Proving the ground-state spin of a ligand-centred triangle of ions of spin 1, 1/2 and 1/2 as the hopping varies

The cluster has six orbitals and eight electrons, with model parameters in eV:
- ion A: orbitals d₁ and d₂ at ε = −8; U = 6, J = 1
- ions B and C: orbital d₁ at ε = −4; U = 6
- ligand L: orbitals x and y at ε = −6; U = 4, J = 1.2
Each atom has Σ εᵢnᵢ + U Σ nᵢ↑nᵢ↓, plus Kanamori's (U − 5J/2)nᵢnⱼ − 2J Sᵢ·Sⱼ + J(c†ᵢ↑c†ᵢ↓cⱼ↓cⱼ↑ + h.c.) for each pair of its orbitals. The hopping −t Σσ (c†ᵢσ cⱼσ + h.c.) has t = 1 for A(d₁)–L(x); t = −0.5 for B(d₁)–L(x) and C(d₁)–L(x); t = 0.87 for B(d₁)–L(y); t = −0.87 for C(d₁)–L(y).

Let H(λ) be this Hamiltonian with every hopping multiplied by λ. E(S) is the finite model's lowest energy with eight electrons and total spin S. Which spin is lowest at each point of 1.6 ≤ λ ≤ 2.4?

Lower bounds are rounded down, intervals where the spin is proved are rounded inwards, and those that contain a crossing outwards. Percentages come from the printed intervals.

Values on a grid prove nothing in between, but each E is a minimum of functions linear in λ, and so is concave. It therefore lies above the chord through any two lower bounds, between their points, and below the straight line ⟨H(λ)⟩ of any one trial state, whose slope is that state's hopping energy per unit λ. The lower bounds below come from verified Cholesky factorizations (the numbers of multiplets are 105 for S = 0 and 105 for S = 1; 0.1 s in all), and the lines from the lowest state at each point, rounded upwards.

λ | E(0) ≥ | line above E(0) | E(1) ≥ | line above E(1) | other spins ≥
1.6 | −35.6163 | −31.4621 − 2.5963λ | −35.6416 | −31.4082 − 2.6458λ | −35.3799
2 | −36.7057 | −31.0289 − 2.8383λ | −36.7540 | −30.9483 − 2.9028λ | −36.2650
2.2 | −37.2832 | −30.8257 − 2.9352λ | −37.3449 | −30.7366 − 3.0037λ | −36.7190
2.28 | −37.5792 | −28.4583 − 4.0003λ | −37.5867 | −30.6561 − 3.0396λ | −36.9021
2.4 | −38.0626 | −28.3301 − 4.0551λ | −37.9545 | −30.5399 − 3.0893λ | −37.1784

The lines above E(1) from λ = 1.6 and 2 meet at λ ≈ 1.78949, at a height of −36.1428. The nearest rival chord, under E(0), is at −36.1324 there and clears both ends too, so S = 1 on that whole interval. Between λ = 2.28 and 2.4, the chord under E(0) minus the line −30.6561 − 3.0396λ above E(1) goes from 0.007188 to −0.11146, which gives S = 1 from 2.28 up to 2.2872. Between λ = 2.4 and 2.28, the chord under E(1) minus the line −28.3301 − 4.0551λ above E(0) goes from 0.10784 to −0.010972, which gives S = 0 from 2.4 down to 2.292. The points were chosen one at a time, each near the middle of a long stretch that was still open. Using every interval's chords and the lines from its two ends, they decide this much:

point added | proved | share of the range left open
1.6 and 2.4 | S = 1 on (1.6, 1.661); S = 0 on (2.308, 2.4) | 81%
2 | S = 1 on (1.6, 2.098); S = 0 on (2.298, 2.4) | 25%
2.2 | S = 1 on (1.6, 2.268); S = 0 on (2.293, 2.4) | 3.1%
2.28 | S = 1 on (1.6, 2.2872); S = 0 on (2.2883, 2.4) | 0.14%

The triplet and the singlet cross somewhere in 2.2872 ≤ λ ≤ 2.2883. At λ = 2.28 their lines' slopes are −3.0396 and −4.0003, so raising λ favours the singlet.